The anatomy of a DQG certificate for HNSH with N–S at 2 Å, (13e, 10o)

The model geometry is planar Cs, with these bond lengths in Å: N–S 1.65; N–H1 1.03; S–H2 1.36. Angles: H1–N–S 104°, H2–S–N 97°. Dihedral: H1–N–S–H2 180°. From there N–S is set to 2 Å, the pieces moving rigidly. H is the Coulomb Hamiltonian of 13 electrons in the 10 natural orbitals of a ²A″ CASSCF/cc-pVDZ solution, with 6 inner orbitals (5 a′, 1 a″) kept full. This finite model is defined by its integrals in double precision, and its lower bounds say nothing about the continuum.

Orbitals (Cs labels; main atomic weights):
1 (a′): mainly s; S 3s 83%
2 (a′): on N; N 2s 75%, N 2p 13%
3 (a″): S 3pπ
4 (a′): σ(S–H2); S 3p 44%, H2 1s 26%
5 (a′): σ(N–H1); N 2p 42%, H1 1s 26%, S 3p 15%
6 (a′): σ(N–S); N 2p 50%, S 3p 49%
7 (a″): N 2pπ
8 (a′): σ*(N–S); S 3p 47%, N 2p 46%
9 (a′): σ*(S–H2); H2 1s 37%, S 3p 29%, H1 1s 11%
10 (a′): σ*(N–H1); H1 1s 47%, N 2p 20%, H2 1s 13%

The determinant Φ with occupations |2222221000⟩ and unpaired spins up lies at −453.0533 hartree. E is H's lowest doublet eigenvalue, in millihartree (mEh) from there, and −E will be called the correlation energy. Which spin and symmetry blocks of the D, Q and G conditions carry the lower bound, and which squares hold its slack?

Energy bounds are rounded outwards (lower ones down, upper ones up). The gaps and percentages that follow come from the printed numbers, except the channels' shares in Φ and Ψ, which are rounded to add up to 100%.

⟨H⟩ is linear in the one- and two-electron density matrices (the moments), so its minimum under conditions that every state obeys is a lower bound, here certified in interval arithmetic. The minimizing moments are called the optimum. With annihilators a, occupations n = a†a and their total N, ⟨B†B⟩ ≥ 0 for any linear combination B of monomials aa (D), a†a† (Q) or a†a (G). The moments are averaged over the doublet (Φ's and Ψ's below, too), and obey the sum rules ⟨S²⟩ = 3/4 and ⟨X(N − 13)⟩ = 0 for X = 1 or a†a. So the 13 electrons form 24 singlet and 54 triplet pairs, and the 7 holes 15/2 and 27/2. The singlet operators are P(p,q) = (a_p↑a_q↓ + a_q↑a_p↓)/√2, P(p,p) = a_p↑a_p↓ and C(p,q) = (a†_p↑a_q↑ + a†_p↓a_q↓)/√2, and the triplets are represented by R(p,q) = a_p↑a_q↑ and M(p,q) = a†_p↑a_q↓. Each condition thus splits into a singlet and a triplet channel, which are matrices with a row for each operator.

Full CI (6,804 ²A″ functions) gives a state Ψ with the leading weights |2222221000⟩ 0.914, |2222201200⟩ 0.032, |2212212100⟩ 0.011, |2222211100⟩ 0.0065, |2221121011⟩ 0.0061, |2222021002⟩ 0.0039 and occupations 1.997, 1.994, 1.985, 1.976, 1.973, 1.907, 1.014, 0.099, 0.029, 0.027. Ψ proves E ≤ −97.33 and is numerically exact, so a lower bound's gap to that is its own slack. DQG gives E ≥ −116.49 in 1.8 s, a gap of 19.16 mEh, or 20% of the correlation energy.

The multipliers found write H − L = Σ w B†B, with L the bound and w ≥ 0 in mEh, up to the sum rules and the spin average. So in Φ the squares add up to −L = 116.49 mEh. These are the largest, with the leading terms of each normalized B (all such details are uncertified).
block | terms of B that annihilate Φ | its other terms | w | ⟨B†B⟩ in Φ | product
G singlet A′ | 0.38 C(6,8) − 0.34 C(4,5) − 0.34 C(10,9) + … | −0.20 C(7,7) + 0.17 C(1,1) − 0.17 C(5,5) − 0.17 C(2,2) + 0.17 C(3,3) + … | 1736 | 0.018 | 31.2
G singlet A′ | 0.61 C(5,10) + 0.38 C(4,10) + 0.32 C(5,9) + … | −0.19 C(5,5) + 0.11 C(7,7) + 0.09 C(6,6) + 0.09 C(2,2) − 0.07 C(8,6) + … | 890 | 0.017 | 15.1
G triplet A′ | 0.57 M(5,10) + 0.39 M(4,10) + 0.33 M(5,9) + … | −0.07 M(7,7) − 0.07 M(10,5) − 0.04 M(10,4) + 0.04 M(8,6) − 0.04 M(9,5) + … | 798 | 0.012 | 9.58
Q singlet A′ | 0.80 P†(2,2) + 0.27 P†(1,2) + 0.25 P†(7,7) + … | 0.10 P†(8,8) + 0.04 P†(10,10) + 0.03 P†(9,10) + 0.03 P†(9,9) + 0.02 P†(8,10) + … | 588 | 0.014 | 8.23
That is 55% of the sum.

In Ψ they add up to the gap, and the bound would be exact if every B annihilated Ψ. These are the largest there.
block | terms of B that annihilate Φ | its other terms | w | ⟨B†B⟩ in Ψ | product
G singlet A′ | 0.38 C(6,8) − 0.34 C(4,5) − 0.34 C(10,9) + … | −0.20 C(7,7) + 0.17 C(1,1) − 0.17 C(5,5) − 0.17 C(2,2) + 0.17 C(3,3) + … | 1736 | 0.00092 | 1.60
G singlet A″ | 0.55 C(3,6) − 0.55 C(7,8) + 0.42 C(2,7) + … | 0.10 C(7,6) − 0.07 C(8,7) + 0.06 C(7,2) + 0.05 C(10,7) + 0.02 C(7,5) + … | 164 | 0.0056 | 0.918
G triplet A′ | 0.57 M(5,10) + 0.39 M(4,10) + 0.33 M(5,9) + … | −0.07 M(7,7) − 0.07 M(10,5) − 0.04 M(10,4) + 0.04 M(8,6) − 0.04 M(9,5) + … | 798 | 0.0011 | 0.878
G triplet A′ | 0.49 M(10,10) + 0.35 M(2,8) + 0.31 M(9,10) + … | 0.05 M(7,7) − 0.04 M(8,6) + 0.02 M(10,5) − 0.01 M(8,2) + 0.01 M(10,6) + … | 542 | 0.0016 | 0.867
That is 22% of the sum.

Each channel's share of those two sums, over all its squares before rounding, and the bound without it:
channel | rows | in Φ | in Ψ | E ≥ without it | factor on the gap
D singlet | 55 | 5% | 2% | −118.5 | ×1.10
D triplet | 45 | < 1% | < 1% | −116.49 | ×1.00
Q singlet | 55 | 16% | 20% | −161.7 | ×3.36
Q triplet | 45 | 1% | 9% | −119.5 | ×1.16
G singlet | 100 | 57% | 45% | −1076 | ×51.1
G triplet | 100 | 21% | 24% | −131.6 | ×1.79

Without the G singlet, the optimum violates G, for example on orbitals 6 [σ(N–S)], 8 [σ*(N–S)], 9 [σ*(S–H2)] and 10 [σ*(N–H1)]. Take B₁ = a†₈↓a₆↓, B₂ = a†₆↑a₈↑ and B₃ = a†₉↓a₁₀↓.
rounded mean of | Ψ | optimum
B₁†B₁ = n₆↓(1−n₈↓) = n₆↓ − n₆↓n₈↓ | 0.948 | 0.496
B₂†B₂ = (1−n₆↑)n₈↑ = n₈↑ − n₆↑n₈↑ | 0.043 | 0.236
B₃†B₃ = (1−n₉↓)n₁₀↓ = n₁₀↓ − n₉↓n₁₀↓ | 0.013 | 0.054
B₁†B₂ = a†₆↓a₈↓a†₆↑a₈↑ = a†₆↑a†₆↓a₈↓a₈↑ | −0.176 | −0.301
B₁†B₃ = a†₆↓a₈↓a†₉↓a₁₀↓ = a†₆↓a†₉↓a₁₀↓a₈↓ | 0.000 | 0.219
B₂†B₃ = a†₈↑a₆↑a†₉↓a₁₀↓ = a†₈↑a†₉↓a₁₀↓a₆↑ | 0.000 | 0.150
For B = B₁ + B₂ − B₃, the last column gives ⟨B†B⟩ = 0.496 + 0.236 + 0.054 − 2×0.301 − 2×0.219 − 2×0.150 = −0.554, against 0.652 in Ψ.

Without the Q singlet, the optimum violates Q, for example on orbital 7 [N 2pπ]. For B = a†₇↑a†₇↓, B†B = (1−n₇↑)(1−n₇↓) = 1 − n₇↑ − n₇↓ + n₇↑n₇↓ has the rounded mean 0.000 in Ψ, but −0.046 in that optimum.

Without the G triplet, the optimum violates G, for example on orbitals 9 [σ*(S–H2)] and 10 [σ*(N–H1)]. Take B₁ = a†₁₀↑a₉↓ and B₂ = a†₉↑a₁₀↓.
rounded mean of | Ψ | optimum
B₁†B₁ = n₉↓(1−n₁₀↑) = n₉↓ − n₉↓n₁₀↑ | 0.010 | 0.003
B₂†B₂ = (1−n₉↑)n₁₀↓ = n₁₀↓ − n₉↑n₁₀↓ | 0.009 | 0.002
B₁†B₂ = a†₉↓a₁₀↑a†₉↑a₁₀↓ = −a†₉↑a†₉↓a₁₀↓a₁₀↑ | −0.004 | −0.008
In the last column the cross term's size exceeds the Cauchy–Schwarz limit √(0.003×0.002) = 0.002. For B = B₁ + B₂, ⟨B†B⟩ = 0.003 + 0.002 − 2×0.008 = −0.011, against 0.011 in Ψ.

Without the Q triplet, the optimum violates Q, for example on orbitals 6 [σ(N–S)] and 8 [σ*(N–S)]. For B = a†₆↑a†₈↑, B†B = (1−n₆↑)(1−n₈↑) = 1 − n₆↑ − n₈↑ + n₆↑n₈↑ has the mean 0.003 in Ψ, but −0.004 in that optimum.

Without the D singlet, the optimum violates D, for example on orbitals 7 [N 2pπ] and 10 [σ*(N–H1)]. Take B₁ = a₇↓a₇↑ and B₂ = a₁₀↓a₁₀↑.
rounded mean of | Ψ | optimum
B₁†B₁ = n₇↑n₇↓ | 0.014 | 0.028
B₂†B₂ = n₁₀↑n₁₀↓ | 0.007 | 0.010
B₁†B₂ = a†₇↑a†₇↓a₁₀↓a₁₀↑ | 0.000 | −0.024
In the last column the cross term's size exceeds the Cauchy–Schwarz limit √(0.028×0.010) = 0.017. For B = B₁ + B₂, ⟨B†B⟩ = 0.028 + 0.010 − 2×0.024 = −0.010, against 0.021 in Ψ.

Dropping a single symmetry block of G gives these lower bounds, and factors on the gap.
symmetry | rows | singlet | triplet
A′ | 68 | −1075 (×51.0) | −131.6 (×1.79)
A″ | 32 | −118.5 (×1.10) | −116.57 (×1.00)